Quantum Max Cut on a graph with 14 vertices and 27 edges

On 14 qubits, hᵢⱼ = (1 − SWAPᵢⱼ)/2 projects on a singlet. Bound the top eigenvalue λ of Σ hᵢⱼ over the 27 edges 1–2, 1–8, 1–14, 2–3, 2–4, 3–4, 3–8, 3–9, 4–5, 4–13, 5–6, 5–8, 6–7, 6–13, 7–8, 7–11, 7–12, 8–9, 8–14, 9–10, 9–13, 10–11, 10–13, 11–12, 12–13, 12–14, 13–14.

Bounds are rounded outwards (lower ones down, upper ones up). Percentages come from the printed bounds, and the share of λ that the matching achieves is rounded down.

Any state's score bounds λ from below. A maximum cut, {1,3,5,7,9,11,13,14} | {2,4,6,8,10,12}, misses 1–14, 2–4, 3–9, 7–11, 9–13, 13–14, and scores 21/2 as a product state. Singlets on the matching 1–14, 2–3, 4–13, 5–8, 6–7, 9–10, 11–12 leave 1/4 on the other edges, and score 7 + 20/4 = 12.

From above, a star of d edges has Σh ≤ (d+1)/2, so the positive parts of 2⟨h⟩ − 1 form a fractional matching. Its dual, yᵢ + yⱼ ≥ 1 with y = 1/2 on every vertex, gives λ ≤ (27 + 7)/2 = 17.

Squares of Hermitian operators are nonnegative, and expand by h² = h and {hᵢⱼ, hᵢₖ} = (hᵢⱼ + hᵢₖ − hⱼₖ)/2. Images are under (1 10)(2 11)(3 12)(4 7)(5 6)(8 13)(9 14).
  (4 − 3h₁,₂ − h₁,₈ − 2h₁,₁₄)² = 16 − 10.5h₁,₂ − 4.5h₁,₈ − 8h₁,₁₄ − 1.5h₂,₈ − 3h₂,₁₄ − h₈,₁₄, weight 5, 2 images
  (4 − 3h₁,₂ − 2h₂,₃ − h₂,₄)² = 16 − 10.5h₁,₂ − 8h₂,₃ − 4.5h₂,₄ − 3h₁,₃ − 1.5h₁,₄ − h₃,₄, weight 5, 2 images
  (6 − h₂,₄ − 2h₃,₄ − 3(h₄,₅ + h₄,₁₃))² = 36 − 7h₂,₄ − 13h₃,₄ − 18(h₄,₅ + h₄,₁₃) − h₂,₃ − 1.5(h₂,₅ + h₂,₁₃) − 3(h₃,₅ + h₃,₁₃) − 4.5h₅,₁₃, weight 3, 2 images
  (2 − (h₄,₅ + h₅,₆ + h₅,₈))² = 4 − 2(h₄,₅ + h₅,₆ + h₅,₈) − 0.5(h₄,₆ + h₄,₈ + h₆,₈), weight 27, 2 images
  (6 − h₁,₈ − 3(h₅,₈ + h₇,₈) − 2h₈,₁₄)² = 36 − 7h₁,₈ − 18(h₅,₈ + h₇,₈) − 13h₈,₁₄ − 1.5(h₁,₅ + h₁,₇) − h₁,₁₄ − 4.5h₅,₇ − 3(h₅,₁₄ + h₇,₁₄), weight 3, 2 images
  (3 − 2(h₁,₈ + h₁,₁₄ + h₈,₁₄))² = 9 − 6(h₁,₈ + h₁,₁₄ + h₈,₁₄), weight 11, 2 images
  (3 − 2(h₂,₃ + h₂,₄ + h₃,₄))² = 9 − 6(h₂,₃ + h₂,₄ + h₃,₄), weight 11, 2 images
  (3 − 2(h₃,₈ + h₃,₉ + h₈,₉))² = 9 − 6(h₃,₈ + h₃,₉ + h₈,₉), weight 18, 2 images
The weighted sum is ≥ 0, with constant 2×5×16 + 2×5×16 + 2×3×36 + 2×27×4 + 2×3×36 + 2×11×9 + 2×11×9 + 2×18×9 = 1688. Dropping non-edges, each coefficient of −h should reach 108:
  1–2, 10–11: 2×5×10.5 = 105, short by 3 each
  1–8, 10–13: 5×4.5 + 3×7 + 11×6 = 109.5
  1–14, 9–10: 5×8 + 3×1 + 11×6 = 109
  2–3, 11–12: 5×8 + 3×1 + 11×6 = 109
  2–4, 7–11: 5×4.5 + 3×7 + 11×6 = 109.5
  3–4, 7–12: 5×1 + 3×13 + 11×6 = 110
  3–8, 12–13: 18×6 = 108
  3–9, 12–14: 18×6 = 108
  4–5, 6–7: 3×18 + 27×2 = 108
  4–13, 7–8: 2×3×18 = 108
  5–6: 2×27×2 = 108
  5–8, 6–13: 27×2 + 3×18 = 108
  8–9, 13–14: 18×6 = 108
  8–14, 9–13: 5×1 + 3×13 + 11×6 = 110
Since h ≤ 1, λ ≤ (1688 + 6)/108 < 15.6852.

Diagonalization certifies 14.1544 ≤ λ ≤ 14.1545. Measured from the lower end, the stars are 20% off and these squares 11%. At level k of a hierarchy, a semidefinite program finds the best sum of squares of degree-k polynomials in Paulis or swaps:
  Pauli level 1 (49 moments): λ ≤ 19.7249, 39% off
  swap level 1 (1582 moments, 1 s): λ ≤ 14.6553, 3.5% off
  Pauli level 2 (1582 moments, 2 s): λ ≤ 14.3663, 1.5% off

Uncertified ⟨h⟩ at swap level 1 (in brackets, the top eigenstate), for one edge of each symmetry class: 0.79 (0.86) on 1–2, 0.39 (0.30) on 1–8, 0.57 (0.49) on 1–14, 0.52 (0.44) on 2–3, 0.42 (0.34) on 2–4, 0.51 (0.51) on 3–4, 0.44 (0.42) on 3–8, 0.69 (0.75) on 3–9, 0.66 (0.64) on 4–5, 0.62 (0.67) on 4–13, 0.68 (0.68) on 5–6, 0.58 (0.59) on 5–8, 0.33 (0.20) on 8–9, 0.48 (0.53) on 8–14. The relaxation puts 24.009 on the 78 pairs within {1…13}, where a total spin ≥ 1/2 allows (13 − 1)(13 + 3)/8 = 24. That constraint with its symmetry images gains almost nothing.

By the printed squares alone, the matching achieves 12/15.6852 ≥ 76.5% of λ.